Weighted Anderson clusters for the spin-(3/2, ½) Heisenberg cross-coupled ladder

Each cell n ∈ ℤ has spins aₙ and bₙ of lengths 3/2 and ½ (ħ = 1), and

H = Σₙ [aₙ·aₙ₊₁ + bₙ·bₙ₊₁ + aₙ·bₙ + aₙ·bₙ₊₁ + bₙ·aₙ₊₁].

Bound the ground-state energy per cell, e, by sharing each coupling among its copies in a finite cluster, equally and then optimally.

Gaps come from the printed, rounded bounds.

If the translates of K add up to H, then e is at least K's lowest level. All bounds are verified and rounded outwards. On the consecutive sites b₁, a₂, b₂, a₃, b₃, a₄ (written b₁…a₄), equal shares give

K = (1/2) (a₂·a₃ + a₃·a₄ + b₁·b₂ + b₂·b₃ + a₂·b₂ + a₃·b₃) + a₂·b₃ + (1/3) (b₁·a₂ + b₂·a₃ + b₃·a₄).

The lowest sectors of K begin at −4.434 for total spin 0 (8 multiplets), −4.5525 for 1 (21), −3.848 for 2 (25) and −2.632 for 3 (20). So e ≥ −4.553.

The lowest multiplet has ⟨a₂·a₃⟩ = −2.76 and ⟨a₃·a₄⟩ = −3.08; ⟨b₁·b₂⟩ = −0.56 and ⟨b₂·b₃⟩ = −0.21; ⟨a₂·b₂⟩ = 0.633 and ⟨a₃·b₃⟩ = 0.680; ⟨b₁·a₂⟩ = −0.78, ⟨b₂·a₃⟩ = −0.71 and ⟨b₃·a₄⟩ = −0.68. To first order, moving part of a positive coupling to a copy with a higher mean raises the level. Optimizing and rounding gives

K = 0.5 a₂·a₃ + 0.5 a₃·a₄ + b₂·b₃ + 0.5 a₂·b₂ + 0.5 a₃·b₃ + a₂·b₃ + 0.5 b₂·a₃ + 0.5 b₃·a₄.

The lowest sectors of K begin at −4.151 for total spin 0, −4.4361 for 1, −(12 + √33)/4 ≈ −4.4361 for 2 and −3.186 for 3. So e ≥ −4.437. These shares leave b₁ out altogether.

Matrix-product states of bond dimension χ give e ≤ −3.727 (χ = 2), −3.913 (χ = 4), −3.995 (χ = 8), −4.006 (χ = 16), −4.009 (χ = 32) and −4.010 (χ = 48). For 7 of the 11 clusters tried, picked by their results, the table has the lower bound with equal shares, that level's total spin, and the bound with optimized shares. A gap is the distance to −4.010 as a fraction of |e| ≈ 4.010.

cluster | spins | states | equal shares | total spin | gap | optimized | gap | time
a₁…b₂ | 4 | 64 | −5.25 | 0 | 31% | −5.25 | 31% | 0.01 s
a₁…a₃ | 5 | 256 | −4.437 | 3/2 | 11% | −4.42501 | 10% | 0.04 s
a₁…b₃ | 6 | 512 | −4.25 | 2 | 6.0% | −4.25 | 6.0% | 0.01 s
b₁…b₄ | 7 | 1024 | −4.305 | 3/2 | 7.4% | −4.25001 | 6.0% | 0.2 s
a₁…b₄ | 8 | 4096 | −4.324 | 0 | 7.8% | −4.25001 | 6.0% | 1 s
b₁…b₅ | 9 | 8192 | −4.298 | ½ | 7.2% | −4.217 | 5.2% | 2 s
a₁…a₅ | 9 | 16384 | −4.207 | 3/2 | 4.9% | −4.152 | 3.5% | 3 s

So −4.152 ≤ e ≤ −4.010. The lower bound comes from the row a₁…a₅, whose shares are listed below.

On a₁…a₅, the rounded shares below, listed from left to right, prove e ≥ −4.152. At the optimum, some state of the lowest level gives all copies of a term one mean. The means are uncertified.

term | copies' means at equal shares | new shares | common mean at the optimum | trial state
aₙ·aₙ₊₁ | −2.86, −2.58, −2.68, −3.05 | 0.2, 0.38, 0.3, 0.12 | −2.756 | −2.678
bₙ·bₙ₊₁ | −0.34, −0.29, −0.30 | 0.2, 0.45, 0.35 | −0.308 | −0.298
aₙ·bₙ | 0.75, 0.75, 0.75, 0.74 | 0.08, 0.43, 0.01, 0.48 | 0.749 | 0.750
aₙ·bₙ₊₁ | −1.01, −0.94, −0.97 | 0.21, 0.46, 0.33 | −0.944 | −0.893
bₙ·aₙ₊₁ | −0.95, −0.80, −0.84, −0.92 | 0.18, 0.37, 0.32, 0.13 | −0.893 | −0.893

Periodic rings have the uncertified energies per cell −4.2500 for 4 cells (below [−4.152, −4.010]) and −3.4778 for 5 (above).

With coupling J on bₙ·aₙ₊₁, the cluster b₁…a₄ has these rounded best shares. The upper bounds use χ ≤ 16.

J | equal-share bound | shares of aₙ·aₙ₊₁ | bₙ·bₙ₊₁ | aₙ·bₙ | bₙ·aₙ₊₁ | e ≥ | e ≤
0.25 | −4.385 | 0.6, 0.4 | 0.1, 0.9 | 0.3, 0.7 | 0, 0.15, 0.1 | −3.953 | −3.466
0.5 | −4.363 | 0.6, 0.4 | 0, 1 | 0.5, 0.5 | 0, 0.3, 0.2 | −4.074 | −3.609
1.5 | −4.980 | 0.5, 0.5 | 0, 1 | 0.5, 0.5 | 0, 0.5, 1 | −4.875 | −4.485
2 | −5.476 | 0.5, 0.5 | 0, 1 | −0.25, 1.25 | 0, 0.75, 1.25 | −5.387 | −5.012